The magnetization curve of the spin-(½, 3/2, ½, 3/2) Heisenberg chain of corner-sharing pentagons

Each cell n ∈ ℤ has spins aₙ, bₙ, cₙ and dₙ of lengths ½, 3/2, ½ and 3/2 (ħ = 1), and

H = H₀ − h Sᶻ_total, with H₀ = Σₙ [aₙ·bₙ + bₙ·dₙ + dₙ·aₙ₊₁ + aₙ·cₙ + cₙ·aₙ₊₁].

Bound M, the ground state's Sᶻ per cell, for h ≥ 0.

Bounds on energies, M and h are rounded outwards (lower ones down, upper ones up). Widths come from the printed bounds.

Let e(h) be the ground-state energy per cell. At h = 4.4, the translates of

K = a₁·b₁ + b₁·d₁ + d₁·a₂ + a₁·c₁ + c₁·a₂ − 2.2 aᶻ₁ − 2.2 aᶻ₂ − 4.4 bᶻ₁ − 4.4 cᶻ₁ − 4.4 dᶻ₁

add up to H. The lowest sectors of K begin at −11.977 for total Sᶻ = 3/2 (20 states), −13.789 for 5/2 (12), −13.734 for 7/2 (5) and −13.35 for 9/2 (1). So e(4.4) ≥ −13.789.

Below, L ≤ e comes in the same way from clusters of up to eight spins, with optimized weights. These are separate certificates, which are not printed, and L(4.4) = −13.759 improves on the bound from K. A matrix-product state with ⟨H₀⟩ ≤ ε and magnetization m (both rounded safely) gives e ≤ U = ε − hm, rounded up. Reversing all spins shows that M ≥ 0 for h > 0. A ground state at h is a trial state at h′, so (h′ − h)M ≤ U(h) − L(h′), and the best h′ on each side gives the last column. A cluster certificate proves M = 4 for h > 5.001.

h | ε | m | U | L | proved M
0 | −5.3087 | 0.3135 | −5.3087 | −5.506 | within ±0.75
0.4 | −5.2764 | 0.5695 | −5.5042 | −5.651 | 0 to 0.97
0.8 | −5.1168 | 0.8262 | −5.7777 | −5.901 | 0.33 to 1.24
1.2 | −4.8978 | 1.0557 | −6.1646 | −6.273 | 0.65 to 1.54
1.6 | −4.3126 | 1.4772 | −6.6761 | −6.778 | 1.00 to 1.89
2 | −3.6381 | 1.8515 | −7.3411 | −7.43 | 1.40 to 2.20
2.4 | −3.2071 | 2.0524 | −8.1328 | −8.218 | 1.75 to 2.49
2.8 | −2.0593 | 2.4954 | −9.0464 | −9.127 | 2.07 to 2.86
3.2 | −0.5371 | 3 | −10.1371 | −10.188 | 2.52 to 3.02
3.6 | −0.5371 | 3 | −11.3371 | −11.36 | 2.87 to 3.03
4 | −0.5371 | 3 | −12.5371 | −12.559 | 2.94 to 3.06
4.4 | −0.5371 | 3 | −13.7371 | −13.759 | 2.97 to 3.29
4.8 | 1.6914 | 3.4815 | −15.0198 | −15.05001 | 3.15 to 3.83
5.2 | 4.25 | 4 | −16.55 | −16.55 | 4

The trial energy −0.5371 − 3h exceeds L(3.2) by at most 0.0509 and L(4.4) by at most 0.0219, so 3 − 0.0509/(h − 3.2) ≤ M ≤ 3 + 0.0219/(4.4 − h) in between. For 3.5 ≤ h ≤ 4.1, this keeps M within 2.83 to 3.08, where 3 is 3/4 of saturation. The trial state at h = 3.2 has, averaged over n, ⟨aᶻₙ⟩ = −0.215, ⟨bᶻₙ⟩ = 1.365, ⟨cᶻₙ⟩ = 0.486, ⟨dᶻₙ⟩ = 1.365, ⟨aₙ·bₙ⟩ = −0.873, ⟨bₙ·dₙ⟩ = 1.562, ⟨dₙ·aₙ₊₁⟩ = −0.873, ⟨aₙ·cₙ⟩ = −0.177 and ⟨cₙ·aₙ₊₁⟩ = −0.177.

At h = 4, the rows 3.6 and 4.4 give (−11.36 + 12.5371)/0.4 ≤ M ≤ (−12.5371 + 13.759)/0.4. That interval depends on the cluster (a run of sites in the order a₁, b₁, c₁, d₁, a₂, …) as follows.

best of up to three clusters of each length, by the sum of both L | L(3.6) | L(4.4) | M(4) | width, as a part of saturation | time
a₁…a₂ | −11.559 | −13.789 | 2.44 to 3.13 | 17% | 0.06 s
a₁…b₂ | −11.407 | −13.761 | 2.82 to 3.06 | 6.0% | 0.2 s
a₁…c₂ | −11.403 | −13.761 | 2.83 to 3.06 | 5.8% | 0.2 s
first table (up to 8 spins) | −11.36 | −13.759 | 2.94 to 3.06 | 3.0% | 0.6 s

The rounded table can't prove an exactly flat plateau, but it limits how wide one can be. A state of magnetization M has ⟨H₀⟩ ≥ L + hM for every row of the first table. To be a ground state it must lie at or below every trial energy, which is possible only between the fields listed here for chosen values of M.

M | ⟨H₀⟩ ≥ | lowest h | highest h
0 | −5.506 | 0 | (−5.2764 + 5.506)/0.5695 ≤ 0.41
1 | −5.073 | (−5.073 + 5.2764)/(1 − 0.5695) ≥ 0.47 | (−4.3126 + 5.073)/(1.4772 − 1) ≤ 1.60
2 | −3.418 | (−3.418 + 4.3126)/(2 − 1.4772) ≥ 1.71 | (−2.0593 + 3.418)/(2.4954 − 2) ≤ 2.75
3 | −0.559 | (−0.559 + 2.0593)/(3 − 2.4954) ≥ 2.97 | (1.6914 + 0.559)/(3.4815 − 3) ≤ 4.68